Ground state of 7 logarithmic charges on the real line beside 1 fixed charge

7 classical unit charges move on the real line, with the pair energy −ln|x − x′|. Each also has the energy U(x) = x²/2 − (1/2)x − (3/2) ln|x|, from a displaced harmonic trap and a charge 3/2 fixed at 0. Find the lowest energy E₀, and how many charges lie on each side of 0.

Bounds, including the cost of any other n, are rounded outwards (lower ones down, upper ones up). Gaps come from the printed bounds.

With the order fixed, and the number n of charges left of 0, every term is convex, so the energy lies above its tangent plane and a stationary point is that sector's minimum. Following Stieltjes, let y = Π(x − x_i). The force on x_i from the other mobile charges is y″/(2y′), and must equal U′ = x − 1/2 − (3/2)/x. So xy″ + (−2x² + x + 3)y′ vanishes at all 7 zeros of y, and is a multiple of y. The leading power fixes the factor as −14x + λ, with λ still free.

Moving −14xy to the left leaves a tridiagonal eigenvalue problem for λ:
1 ↦ 14x
x ↦ 12x² + x + 3
x² ↦ 10x³ + 2x² + 8x
x³ ↦ 8x⁴ + 3x³ + 15x²
x⁴ ↦ 6x⁵ + 4x⁴ + 24x³
x⁵ ↦ 4x⁶ + 5x⁵ + 35x⁴
x⁶ ↦ 2x⁷ + 6x⁶ + 48x⁵
x⁷ ↦ 7x⁷ + 63x⁶
The leading minors of λ minus this matrix, by the three-term recursion, are
λ
λ² − λ − 42
λ³ − 3λ² − 136λ + 84
λ⁴ − 6λ³ − 277λ² + 642λ + 6048
λ⁵ − 10λ⁴ − 445λ³ + 2326λ² + 29592λ − 40320
λ⁶ − 15λ⁵ − 605λ⁴ + 5811λ³ + 76132λ² − 323100λ − 1068480
λ⁷ − 21λ⁶ − 707λ⁵ + 11361λ⁴ + 126706λ³ − 1226484λ² − 4811544λ + 14152320
λ⁸ − 28λ⁷ − 686λ⁶ + 18200λ⁵ + 123409λ⁴ − 2845612λ³ − 5818788λ² + 88543728λ + 35562240

The last has 8 real roots. Each gives a y with a different n, as isolating its zeros in interval arithmetic shows, so every sector is covered. Σx and E use the unrounded zeros.
λ | Σx | zeros | n | E, at least
−20.758 | 13.879 | 0.306, 0.738, 1.258, 1.841, 2.482, 3.199, 4.054 | 0 | 1.2720
−13.415 | 10.207 | −1.936, 0.435, 0.976, 1.589, 2.259, 3.002, 3.882 | 1 | −4.7712
−6.707 | 6.854 | −2.327, −1.306, 0.646, 1.311, 2.023, 2.799, 3.708 | 2 | −8.0097
−0.393 | 3.697 | −2.597, −1.667, −0.863, 0.969, 1.754, 2.578, 3.524 | 3 | −8.781794
6.058 | 0.471 | −2.824, −1.944, −1.207, −0.563, 1.393, 2.307, 3.308 | 4 | −7.1929
13.09 | −3.045 | −3.035, −2.19, −1.492, −0.887, −0.38, 1.915, 3.024 | 5 | −3.1143
20.837 | −6.918 | −3.238, −2.421, −1.749, −1.168, −0.669, −0.271, 2.598 | 6 | 3.7289
29.288 | −11.144 | −3.435, −2.639, −1.988, −1.424, −0.933, −0.52, −0.204 | 7 | 13.7182
Each sector attains its E, so −8.781794 ≤ E₀ ≤ −8.781793, with n = 3. Any other n costs at least 0.77 more. For n = 3, y ≈ x⁷ − 3.697x⁶ − 9.841x⁵ + 38.42x⁴ + 21.96x³ − 99.66x² − 7.568x + 57.70.

Cluster bounds, for comparison. Averaging over all subsets of m charges, E is 42/(m(m − 1)) times the mean energy of a subset in the weaker field tU, with t = (m − 1)/6. The same equation gives a subset's minimum. The last column is the gap per pair, relative to the unit coupling.
m | t | best positions | minimum | factor | lower bound | gap
2 | 1/6 | −1.759, 2.506 | −1.10237 | 21 | −23.150 | 68%
3 | 1/3 | −1.877, 1.19, 3.128 | −2.31770 | 7 | −16.224 | 35%
4 | 1/2 | −2.395, −0.961, 1.528, 3.106 | −3.65548 | 7/2 | −12.795 | 19%
5 | 2/3 | −2.368, −1.12, 1.05, 2.147, 3.387 | −5.353809 | 21/10 | −11.243 | 12%
6 | 5/6 | −2.346, −1.229, 0.796, 1.63, 2.531, 3.573 | −6.82417 | 7/5 | −9.554 | 3.7%